Two-photon Rabi model with a Kerr term: lowest level of a sector

A doublet (σz = ±1, σ₊ = σ₋† = |↑⟩⟨↓|) couples to an untruncated oscillator a. In units of a's quantum,
H = a†a + σz + 0.05a†²a² + 0.2(a² + a†²)(σ₊ + σ₋).
Enclose the lowest energy E among the states that H connects to |0,↓⟩ (no quanta).

Bounds and percentage ranges, which may include a small safety margin, are rounded outwards (lower ends down, upper ends up). Gaps, misses and percentage errors come from the printed numbers.

a²σ₊ annihilates |0,↓⟩, and a†²σ₊ and a†²σ₋ alternately generate |0,↓⟩, |2,↑⟩, |4,↓⟩, |6,↑⟩, |8,↓⟩, …. In this chain d(n) = ⟨n|H|n⟩ and β(n) = ⟨n−1|H|n⟩², counting sites from 0.
|4j,↓⟩: d(2j) = 4j − 1 + 0.05(4j)(4j−1) = 0.8j² + 3.8j − 1, β(2j) = 0.04(4j)(4j−1).
|4j+2,↑⟩: d(2j+1) = (4j+2) + 1 + 0.05(4j+2)(4j+1) = 0.8j² + 4.6j + 3.1, β(2j+1) = 0.04(4j+2)(4j+1).
Thus d = −1, 3.1, 3.6, 8.5, 9.8, 15.5, 17.6, 24.1, … and β = 0, 0.08, 0.48, 1.2, 2.24, 3.6, 5.28, 7.28, ….

For any weight q > 0, a link can lower the energy by at most qψ(n)² + (β/q)ψ(n−1)², by a completed square. So H ≥ diag R, with R(n) = d(n) − q(n) − β(n+1)/q(n+1) and q(0) = 0. The weights q(2j) = 4j and q(2j+1) = 1.25(4j+2) give
R(2j) = 0.8j² + 3.8j − 1 − 4j − 0.032(4j+1) = 0.8j² − 0.328j − 1.032,
R(2j+1) = 0.8j² + 4.6j + 3.1 − 1.25(4j+2) − 0.04(4j+3) = 0.8j² − 0.56j + 0.48.
So R = −1.032, 0.48, −0.56, 0.72, 1.512, … and E ≥ R(0) = −1.032.

Now keep sites 0 to 3 exact. For the tail, q(2j) = 4j and q(2j+1) = 4j+2 give
R(2j) = 0.8j² + 3.8j − 1 − 4j − 0.04(4j+1) = 0.8j² − 0.36j − 1.04,
R(2j+1) = 0.8j² + 4.6j + 3.1 − (4j+2) − 0.04(4j+3) = 0.8j² + 0.44j + 0.98.
Beyond site 3, R(n) ≥ R(4) = 1.44 ≥ x = −1.0201, so there the pivots of H − x, eliminated inwards by p(n) = d(n) − x − β(n+1)/p(n+1), are at least q(n). From q(4) = 8, rounding down:
p(3): 9.5201 − 2.24/8 → 9.2401
p(2): 4.6201 − 1.2/9.2401 → 4.4902
p(1): 4.1201 − 0.48/4.4902 → 4.0132
p(0): 0.0201 − 0.08/4.0132 → 0.0001
All are positive, so E ≥ −1.0201. The state ψ = (100, −7, 1) has Σψ² = 10050 and Σdψ² = −10000 + 151.9 + 3.6 = −9844.5, and the links subtract 2(700√0.08 + 7√0.48) ≥ 405.6, so ⟨H⟩ ≤ (−9844.5 − 405.6)/10050 ≤ −1.0199.

The coupling lowers the level by S = d(0) − E ≈ 0.0199. Each row is a separate certificate, whose pivots keep more digits than the worked ones.
last site kept | lower (pivots) | upper (chain cut there) | gap/S | time
1 | −1.02001 | −1.01942 | 0.030 | 4 ms
2 | −1.019944 | −1.019920 | 0.0012 | 4 ms
3 | −1.01993505 | −1.01993460 | 2.3e-5 | 4 ms
4 | −1.019934942 | −1.019934930 | 6.0e-7 | 4 ms

The bound −1.032 misses by 61% of S, of which 62% is ⟨R⟩ − R(0) and 38% the dropped squares. Uncertified, ⟨a†a⟩ ≈ 0.0104 and ⟨σz⟩ ≈ −0.990.

Second-order perturbation theory about site 0 gives −1 − 0.08/4.1 ≈ −1.019512195, which is too high by 2.1% of S. Fourth order adds (0.08/4.1²)(0.08/4.1 − 0.48/4.6) ≈ −0.000403739, and the sum, −1.019915934, is too high by 0.095% to 0.096% of S. Without the odd links (rotating-wave approximation) the lowest level is the unpaired |0,↓⟩, at −1, which is too high by 100% of S.

With the couplings scaled by λ, new round weights, and the miss and S taken from each row's upper bound:
λ | bound from the least R | E | its miss/S
0.25 | −1.002000 | [−1.001222, −1.001221] | 64%
0.5 | −1.00800 | [−1.00491, −1.00490] | 63%
1.5 | −1.0720 | [−1.0462, −1.0461] | 56%
2 | −1.1280 | [−1.0860, −1.0859] | 49%
3 | −1.360 | [−1.236, −1.235] | 53%